²⁸Si in the d5/2–s1/2 shell model with pairing and quadrupole forces, spin 2

²⁸Si is modelled as six protons and six neutrons outside an inert ¹⁶O core, in the finite basis of the orbits 0d5/2 and 1s1/2 at ε = 0 and 0.9 MeV. They interact only through isovector pairing of time-reversed states, with G = 0.8 MeV (so that a J = 0 pair in one orbit gains (j + ½)G), and the force −0.4 MeV·(r₁r₂/b²)² P₂(cos θ₁₂) between distinct nucleons, for oscillator orbitals of length b. Bound E, the lowest of the 24 levels with spin I = 2.

After allowing for any numerical error, bounds are rounded outwards (lower ones down, upper ones up). Gaps come from the printed numbers.

Diagonal elements of the interaction V, in MeV:
d5/2–d5/2, J = 0…5: −3.52, −0.74, −0.11, 0.46, 0.56, −0.40
d5/2–s1/2, J = 2, 3: 0.16, −0.80 (T = 0) and −0.16, 0.80 (T = 1)
s1/2–s1/2, J = 0, 1: −0.80, 0
Between J = 0 pairs in d5/2, s1/2, V ≈ [−3.52, −2.77; −2.77, −0.80].

Average over all determinants of protons (d5/2)⁶, neutrons (d5/2)⁶. Pair counts times means of the unrounded V, isospin 0 then 1, are 21·(−0.160) + 45·0.064 for d5/2–d5/2. With Σε = 0, this centroid, taken without regard to spin, is −0.48.

H is the sum over 66 pairs of V + (ε₁ + ε₂)/11, whose lowest eigenvalues, with their (J, T), are at least −5.203 (0, 1), −1.444 (3, 0), −1.335 (1, 0), −0.899 (2, 1) and −0.401 (5, 0). So E ≥ 66·(−5.203) ≥ −343.40. By Yang's bound one pair state holds at most 12·6/(2·16) = 9/4 pairs, so filling the multiplets gives E ≥ (27/4)·(−5.203) + (63/4)·(−1.444) + (27/4)·(−1.335) + (135/4)·(−0.899) + 3·(−0.401) ≥ −98.42.

Minimizing ⟨H⟩ over two-body density matrices that obey necessary conditions gives a lower bound. Coupled to good angular momentum, the matrix has 16 entries, with ⟨I²⟩ = 6 (which fixes the spin only on average). D, Q and G require ⟨O†O⟩ ≥ 0 for O = aa, a†a† and a†a, and T1 and T2 require ⟨O†O + OO†⟩ ≥ 0 for a†a†a† and a†a†a, in blocks labelled by the rank and isospin of O. Where a row's optimum clearly violates a block not yet imposed, one is named.
conditions | blocks, largest size | E ≥ | gap | violated eigenvalue | time
D | 8, 2 | −207.30 | 4633% | G(1, 0): −9.2 | 10 ms
DQ | 16, 2 | −16.03 | 256% | G(1, 0): −0.76 | 20 ms
DG | 20, 3 | −12.51 | 175% | Q(3, 0): −0.21 | 30 ms
DQG | 28, 3 | −9.33 | 103% | T2(3/2, 1/2): −0.076 | 40 ms
+T1 | 40, 6 | −9.33 | 103% | T2(3/2, 1/2): −0.076 | 60 ms
+T2 | 55, 18 | −7.48 | 60% | – | 0.1 s
From above, diagonalization (88 states, 40 ms) gives −4.85. So −7.48 ≤ E ≤ −4.85 MeV, with the lower bound from the +T2 row, whose own certificate isn't printed. Gaps to that upper bound are shares of 4.37 MeV, the trial state's gain below the centroid.

In the trial state, the DQG certificate's squares make up its gap of 4.48 MeV (G 94%, Q 6%). Of its 12 G blocks, these matter most. Listed, from unrounded values, are the lowest eigenvalue at the DQ optimum, the MeV lost if the block is dropped, its squares' value in the trial state, and the main transitions in its leading square.
block | eigenvalue | loss | value | transitions
(0, 1) | 0.03 | 0.58 | 0.001 | 74% d5/2→d5/2, 26% s1/2→s1/2
(1, 0) | −0.76 | 0.53 | 1.15 | 71% s1/2→s1/2, 29% d5/2→d5/2
(2, 0) | −0.33 | 0.38 | 0.69 | 61% s1/2→d5/2, 39% d5/2→s1/2
(3, 0) | −0.33 | 0.38 | 1.73 | 65% s1/2→d5/2, 34% d5/2→s1/2
(1, 1) | −0.11 | 0.025 | 0.42 | 68% d5/2→d5/2, 32% s1/2→s1/2
(5, 0) | −0.13 | 0.0081 | 0.20 | 100% d5/2→d5/2

The orbits' occupations (uncertified), and the number of pairs in the fullest J = 0 isotriplet:
optimum | d5/2 | s1/2 | pairs
DQ | 9.52 | 2.48 | 5.55
DQG | 9.51 | 2.49 | 3.67
+T1 | 9.51 | 2.49 | 3.67
+T2 | 9.81 | 2.19 | 3.30
diagonalization | 9.64 | 2.36 | 2.65

The lowest level of each of these spins, with the same H, has these two lower bounds and upper bound:
I | DQG | +T2 | E ≤
0 | −9.90 | −8.42 | −8.22
2 | −9.33 | −7.48 | −4.85
4 | −6.72 | −4.53 | −0.98
6 | −1.67 | 0.58 | 4.31
8 | 5.88 | 8.26 | 8.31
Above the I = 0 level, I = 2 lies at 0.74 to 3.57, I = 4 lies at 3.69 to 7.44 and I = 6 lies at 8.80 to 12.73 MeV, and I = 8 lies above it too. A mixture of the I = 0 and 8 trial states has the same ⟨I²⟩ as I = 2 and an energy of at most −6.84, so no further positivity condition could lift that spin's bound above that energy.